The one-dimensional soft-Coulomb model of H₅²⁺

Three electrons on a continuous line repel by w(r) = 1/√(r² + 1), in atomic units. Fixed nuclei of charges 1, 1, 1, 1 and 1 at x = −3.5, −1.5, 0.5, 2 and 3.5 attract each with v(x) = −1/√((x + 3.5)² + 1) − 1/√((x + 1.5)² + 1) − 1/√((x − 0.5)² + 1) − 1/√((x − 2)² + 1) − 1/√((x − 3.5)² + 1). E is the lowest doublet, and E′ the lowest quartet. Nuclear repulsion is not included.

Bounds, including those on v and orbital energies, are rounded outwards (lower ones down, upper ones up). Gaps come from the printed numbers.

Cutting the line at ±11 with Neumann conditions can only lower E, and v ≥ −0.486 outside. With one, two or three electrons out there, their repulsion dropped and the rest bounded as below, the energy is at least −4.252 − 0.486 = −4.738, −2.400 − 2 × 0.486 = −3.372 or −3 × 0.486 = −1.458. So a lower bound for |x| < 11 holds on the whole line, up to −4.738.

At the nuclei, v(−3.5) = −1 − 1/√5 − 1/√17 − 1/√31.25 − 1/√50 = −2.010, v(−1.5) = −1/√5 − 1 − 1/√5 − 1/√13.25 − 1/√26 = −2.365, v(0.5) = −1/√17 − 1/√5 − 1 − 1/√3.25 − 1/√10 = −2.561, v(2) = −1/√31.25 − 1/√13.25 − 1/√3.25 − 1 − 1/√3.25 = −2.563 and v(3.5) = −1/√50 − 1/√26 − 1/√10 − 1/√3.25 − 1 = −2.208. Inside the cuts, orbitals 1 to 4 have energies of at least −2.400, −2.101, −1.812, −1.498. Dropping w gives E ≥ −2 × 2.400 − 2.101 = −6.901.

A preliminary trial state gives E ≤ −5.58. Bazley's inequality w ≥ P[P(w + c)⁻¹P]⁻¹P − c holds for any projection P and shift c > 0. If P keeps the orbital products with energy under the cutoff −5.58 + 3c, all others stay at or above −5.58, and a finite matrix gives the bound. Projected singly, the pairs in the orbitals (1,1,2), even or odd under exchange, would trade means for harmonic means:
pair | number | ⟨w⟩ | 1/⟨1/(w + 0.05)⟩ − 0.05
(1,1) even | 1 | 0.645 | 0.550
(1,2) odd | 1.5 | 0.484 − 0.122 ≈ 0.362 | 0.318
(1,2) even | 0.5 | 0.484 + 0.122 ≈ 0.606 | 0.499
First order is about −6.901 + 0.645 + 1.5 × 0.362 + 0.5 × 0.606 ≈ −5.410. The cutoff −5.43 keeps 19 doublets and gives −5.603. The best trial state's main configurations in the first eight orbitals have these uncertified weights.
orbitals | energy | in that matrix's lowest state | in the best trial state
(1,1,2) | −2 × 2.400 − 2.101 = −6.901 | 0.7227 | 0.7065
(1,2,3) | −2.400 − 2.101 − 1.812 = −6.313 | 0.0962 | 0.1029
(1,1,3) | −2 × 2.400 − 1.812 = −6.612 | 0.0951 | 0.0932
(1,1,4) | −2 × 2.400 − 1.498 = −6.298 | 0.0620 | 0.0656
(1,3,4) | −2.400 − 1.812 − 1.498 = −5.710 | 0.0046 | 0.0063
(2,3,3) | −2.101 − 2 × 1.812 = −5.725 | 0.0043 | 0.0053
(2,2,3) | −2 × 2.101 − 1.812 = −6.014 | 0.0038 | 0.0052
all others | – | 0.0113 | 0.0150

Rayleigh–Ritz with walls at ±11 gives upper bounds, and gaps are relative to w's effect, 1.31.
c | cutoff | Neumann states | lower | upper | gap | time
0.05 | −5.43 | 19 | −5.603 | −5.582 | 1.6% | 50 ms
0.3 | −4.68 | 69 | −5.5937 | −5.5891 | 0.35% | 70 ms
0.7 | −3.48 | 241 | −5.5915 | −5.5904 | 0.084% | 0.13 s
1.5 | −1.08 | 1072 | −5.59085 | −5.59068 | 0.013% | 1.1 s
So −5.59085 ≤ E ≤ −5.59068. Removing electrons in turn (the least spin is lowest, by Lieb–Mattis) leaves H₅³⁺ in [−4.25129, −4.25128], costing 1.33939 to 1.33957, then H₅⁴⁺ in [−2.39958, −2.39957], costing 1.85170 to 1.85172.

The same method encloses the other state.
state | bound without w (inside the cuts) | main orbitals and weight | lower | upper | minus E
lowest quartet | −6.313 | (1,2,3), 89% | −5.335178 | −5.335117 | [0.255502, 0.255733]

Moving the five nuclei gives:
spacings | nuclear repulsion | that plus E | E′ − E
1, 1, 0.5, 0.5 | 6.0469 | [−1.42596, −1.42536] | [0.96012, 0.96102]
1.5, 1.5, 1, 1 | 4.3718 | [−2.04309, −2.04220] | [0.50759, 0.50883]
2, 2, 1.5, 1.5 | 3.353735 | [−2.23712, −2.23694] | [0.255502, 0.255733]
2.5, 2.5, 2, 2 | 2.6967 | [−2.27222, −2.27168] | [0.12604, 0.12684]
3.5, 3.5, 3, 3 | 1.9207 | [−2.20139, −2.20113] | [0.03043, 0.03087]
So along this path the total has a local minimum between (2, 2, 1.5, 1.5) and (3.5, 3.5, 3, 3).